Casimir bounds for spins 2 on a 15-site fragment of the honeycomb lattice

All 15 sites have spin s = 2. H = Σ J Sᵢ·Sⱼ over 15 bonds:
J = 2 on 2–3, 6–9, 9–11, 13–15
J = 1 on 1–2, 3–4, 4–5, 5–6, 5–8, 7–8, 8–10, 10–11, 10–12, 12–13, 14–15
Bound E₀, the lowest of its 3.1×10¹⁰ energies, by splitting H into solvable pieces.

Bounds are rounded outwards (lower ones down, upper ones up). Gaps, the slack and its shares come from the printed numbers.

If H is a sum of pieces, E₀ is at least the sum of their lowest eigenvalues. S(A) sums the spins on the sites A, so S(A)² = Σ s(s+1) + 2Σ Sᵢ·Sⱼ. Two such spins of sizes a and b, coupled to c (written a ⊗ b → c), have S(A)·S(B) = [c(c+1) − a(a+1) − b(b+1)]/2. Images are under (1 14)(2 15)(3 13)(4 12)(5 10)(6 11).

Minimizing each bond, E₀ ≥ −11×2×(2 + 1) − 4×2×2×(2 + 1) = −114. That would need S₅·S(4,6,8) = −3×6 = −18, below its minimum −14.

A star is a site with some of its neighbours. A linear program shares the couplings among stars:
  S₅·S(4,6,8) ≥ −2×(6 + 1) = −14; likewise S₁₀·S(8,11,12)
  S₂·S(1,3) ≥ −2×(4 + 1) = −10; likewise S₁₅·S(13,14)
  S₃·S(2,4) ≥ −2×(4 + 1) = −10; likewise S₁₃·S(12,15)
  2 S₉·S(6,11) ≥ −2×2×(4 + 1) = −20
  S₇·S₈ ≥ −2×(2 + 1) = −6
Pairs in several pieces get their full J: 2×1 = 2 on 2–3 (and pairs equivalent by symmetry). So E₀ ≥ −2×14 − 2×10 − 2×10 − 20 − 6 = −94.

Any state's mean energy bounds E₀ from above. A collinear state with 2, 4, 6, 8, 11, 12, 15 down satisfies every bond and gives −4×8 − 11×4 = −76. In a coupled state Sᵢ acts as gᵢS(A) (projection theorem), with g = 1 at first. Joining A to B adds the energy K times the product S(A)·S(B), where K = Σ J gᵢgⱼ over the bonds between them:
  Align S(1,3) to 4: g = 1/2.
  Align S(6,11) to 4: g = 1/2.
  Align S(7,10) to 4: g = 1/2.
  Align S(13,14) to 4: g = 1/2.
  S(1,3) with S₂, 4 ⊗ 2 → 2: product (6 − 20 − 6)/2 = −10, K = 1×(1/2) + 2×(1/2) = 1.5, energy −15; g scales by (20 − 10)/6 = 5/3 and −2/3.
  S(1,2,3) with S₅, 2 ⊗ 2 → 4: product (20 − 6 − 6)/2 = 4, K = 0, energy 0; g scales by 1/2 and 1/2.
  S(1,2,3,5) with S₄, 4 ⊗ 2 → 2: product (6 − 20 − 6)/2 = −10, K = 1×(5/12) + 1×(1/2) = 11/12, energy −55/6; g scales by (20 − 10)/6 = 5/3 and −2/3.
  S(1…5) with S(7,10), 2 ⊗ 4 → 6: product (42 − 6 − 20)/2 = 8, K = 0, energy 0; g scales by (6 + 8)/42 = 1/3 and 2/3.
  S(6,11) with S₉, 4 ⊗ 2 → 2: product (6 − 20 − 6)/2 = −10, K = 2×2×(1/2) = 2, energy −20; g scales by (20 − 10)/6 = 5/3 and −2/3.
  S(13,14) with S₁₅, 4 ⊗ 2 → 2: product (6 − 20 − 6)/2 = −10, K = 2×(1/2) + 1×(1/2) = 1.5, energy −15; g scales by (20 − 10)/6 = 5/3 and −2/3.
  S(6,9,11) with S₈, 2 ⊗ 2 → 4: product (20 − 6 − 6)/2 = 4, K = 0, energy 0; g scales by 1/2 and 1/2.
  S(1…5,7,10) with S(6,8,9,11), 6 ⊗ 4 → 2: product (6 − 42 − 20)/2 = −28, K = 1×(5/18)×(5/12) + 1×(5/18)×(1/2) + 2×1×(1/3)×(1/2) + 1×(1/3)×(5/12) = 157/216, energy −1099/54; g scales by (42 − 28)/6 = 7/3 and −4/3.
  S(1…11) with S(13,14,15), 2 ⊗ 2 → 4: product (20 − 6 − 6)/2 = 4, K = 0, energy 0; g scales by 1/2 and 1/2.
  S(1…11,13,14,15) with S₁₂, 4 ⊗ 2 → 2: product (6 − 20 − 6)/2 = −10, K = 1×(7/18) + 1×(5/12) = 29/36, energy −145/18.
So E₀ ≤ −2×15 − 55/6 − 20 − 1099/54 − 145/18 = −4729/54, with S = 2.

method | certified E₀ | relative gap to −90.061
15 bonds | ≥ −114.000 | 27%
+ 21 stars | ≥ −94.000 | 4.4%
+ mixtures of S(A)², S(B)², S(A)·S(B) on pairs, ≤ 6 connected sites, stars or bicliques (0.4 s) | ≥ −94.000 | 4.4%
SDP, ⟨O†O⟩ ≥ 0 for O linear in the spins (57 moments, <0.1 s) | ≥ −114.001 | 27%
SDP, O quadratic (2886 moments, 9 s) | ≥ −90.356 | 0.33%
collinear | ≤ −76.000 | 16%
coupled | ≤ −87.574 | 2.8%
matrix-product state (80 multiplets kept, S = 2, 3 s) | ≤ −90.061 | 0

Uncertified ⟨Sᵢ·Sⱼ⟩, averaged over images, in the matrix-product state (coupled state in brackets): −4.81 (−5.00) on 1–2, −5.07 (−5.00) on 2–3, −4.56 (−4.17) on 3–4, −4.53 (−4.44) on 4–5, −4.40 (−3.56) on 5–6, −4.28 (−4.28) on 5–8, −4.92 (−5.00) on 6–9, −4.95 (−4.67) on 7–8. The last split's slack, −90.061 + 94 = 3.939, divides among its pieces by how far their means in that state (from unrounded correlations) exceed their minima:
piece | mean | minimum | share with images
S₅·S(4,6,8) | −13.215 | −14 | 40%
S₇·S₈ | −4.95 | −6 | 27%
S₃·S(2,4) | −9.62 | −10 | 19%
2 S₉·S(6,11) | −19.67 | −20 | 8%
S₂·S(1,3) | −9.88 | −10 | 6%